Gap at charge neutrality of a Dirac cone in a centred rectangular superlattice with plane group cm

In the infinite plane, H = σ·p + U + mσz with p = −i∇ and

U = 0.4 C₂
m = 0.5 + 0.8 C₁
C₁ = cos x cos y
C₂ = sin 2y

The coordinates are the phases of the reciprocal basis vectors b₁ and b₂, the second anticlockwise of the first, and energies are in units of ħ|b₁| times the cone's velocity. Reciprocal vectors G = (h, j) have integer entries with h + j even, and |G|² = h² + 1.5j². Number the bands in order as …, −1, 1, …, continuing from the bare cones. Bound Δ = min E₁(k) − max E₋₁(k).

Bounds, including those on ‖W‖ and |k| below, are rounded outwards (lower ones down, upper ones up). Percentages and bounds on Δ come from the printed numbers.

Subdivision bounds the two entries of W = U + mσz: −0.54 ≤ 0.5 + 0.8 C₁ + 0.4 C₂ ≤ 1.54 and −1.54 ≤ −0.5 − 0.8 C₁ + 0.4 C₂ ≤ 0.54. So ‖W‖ ≤ 1.54.

H has no lowest level, so a truncated matrix A gives no bound by itself. In the window |E| < 1.1, and for |k| ≤ 1.021, an omitted wave keeps a margin d = |G| − 1.021 − 1.54 − 1.1. If every d is positive, the omitted block of H − E has an inverse between ±1/d, even while W is being switched on. So by the Schur complement, with N states kept, bands −1 and 1 lie between levels N/2 and N/2 + 1 of A − R and the same levels of A + R, where R = Σ W|p⟩⟨p|W/d over the omitted states. A bound counts only if it falls inside the window. Where a coarse search puts the edges:

states | least d | E₋₁ at (0, 0), in A | certified | E₁ at (0, 0), in A | certified
18 | (√10 − 1.021) − 2.64 ≈ −0.50 | −0.4336 | no bound | 0.4336 | no bound
46 | (√22 − 1.021) − 2.64 ≈ 1.03 | −0.43388 | [−0.43434, −0.43343] | 0.43388 | [0.43343, 0.43434]
82 | (√36 − 1.021) − 2.64 ≈ 2.34 | −0.43381 | [−0.43382, −0.43380] | 0.43381 | [0.43380, 0.43382]

In A, E₋₁ is too low with 46 states and too high with 18 states, and E₁ is too low with 18 states and too high with 46 states. The lattice's symmetries, with the spin turned to match and time reversed for each reflection, leave 1/2 of the zone, a polygon with corners (1, 0), (−1, 0), (1, 1/6), (0, 5/6) and (−1, 1/6).

k | bare cones | E₋₁ | E₁
(0, 0) | 0, 0 | [−0.434, −0.433] | [0.433, 0.434]
(1/2, 1/2) | −0.79, 0.79 | [−0.724, −0.723] | [0.723, 0.724]
(1, 0) | −1.00, 1.00 | [−0.931, −0.930] | [0.930, 0.931]
(1, 1/6) | −1.02, 1.02 | [−0.899, −0.897] | [0.897, 0.899]

A is affine in k. On a triangle, the top Ritz value of A + R in the centre's states up to band −1 is convex, and so greatest at a corner. Six triangles give E₋₁ ≤ −0.302:

corners | top Ritz value there
(−1/2, 1/24), (−1, 0), (−1, 1/6) | −0.616, −0.923, −0.888
(0, 1/12), (−1/2, 1/24), (−1, 1/6) | −0.302, −0.635, −0.835
(0, 1/12), (0, 5/6), (−1, 1/6) | −0.334, −0.692, −0.684
(1, 0), (−1, 0), (0, 1/12) | −0.358, −0.393, −0.438
(1, 0), (0, 5/6), (0, 1/12) | −0.657, −0.667, −0.341
(1, 0), (1, 1/6), (0, 5/6) | −0.824, −0.837, −0.478

For E₁, add to A − R a large multiple of the projector on the centre's states up to band −1. By its rank, the least eigenvalue is still at most the level that bounds E₁. That is concave, and so least at a corner. Six triangles give E₁ ≥ 0.301:

corners | least eigenvalue there
(−1/2, 1/24), (−1, 0), (−1, 1/6) | 0.615, 0.922, 0.887
(0, 1/12), (−1/2, 1/24), (−1, 1/6) | 0.301, 0.635, 0.834
(0, 1/12), (0, 5/6), (−1, 1/6) | 0.333, 0.689, 0.681
(1, 0), (−1, 0), (0, 1/12) | 0.351, 0.386, 0.438
(1, 0), (0, 5/6), (0, 1/12) | 0.653, 0.664, 0.341
(1, 0), (1, 1/6), (0, 5/6) | 0.823, 0.836, 0.472

Conversely, E₋₁ ≥ −0.433751 at about (0.008, 0.001), found by the bisection below, and E₁ ≤ 0.433751 there too, so Δ ≤ 0.867502. The slack is the distance to that, as a share of its size. Now bisect the worst cell repeatedly, each half keeping its parent's bound if that is better.

triangles | max E₋₁ ≤ | min E₁ ≥ | Δ ≥ | slack | time
6 + 6 | −0.302 | 0.301 | 0.603 | 30% | 0.1 s
24 + 24 | −0.375 | 0.375 | 0.750 | 14% | 0.7 s
100 + 100 | −0.433713 | 0.433713 | 0.867426 | 0.0088% | 3.0 s

So 0.867426 ≤ Δ ≤ 0.867502. Discarding the cells whose bounds rule them out puts the maximum within 0.029 of (0.008, 0.001) and the minimum within 0.029 of (0.008, 0.001), up to symmetry.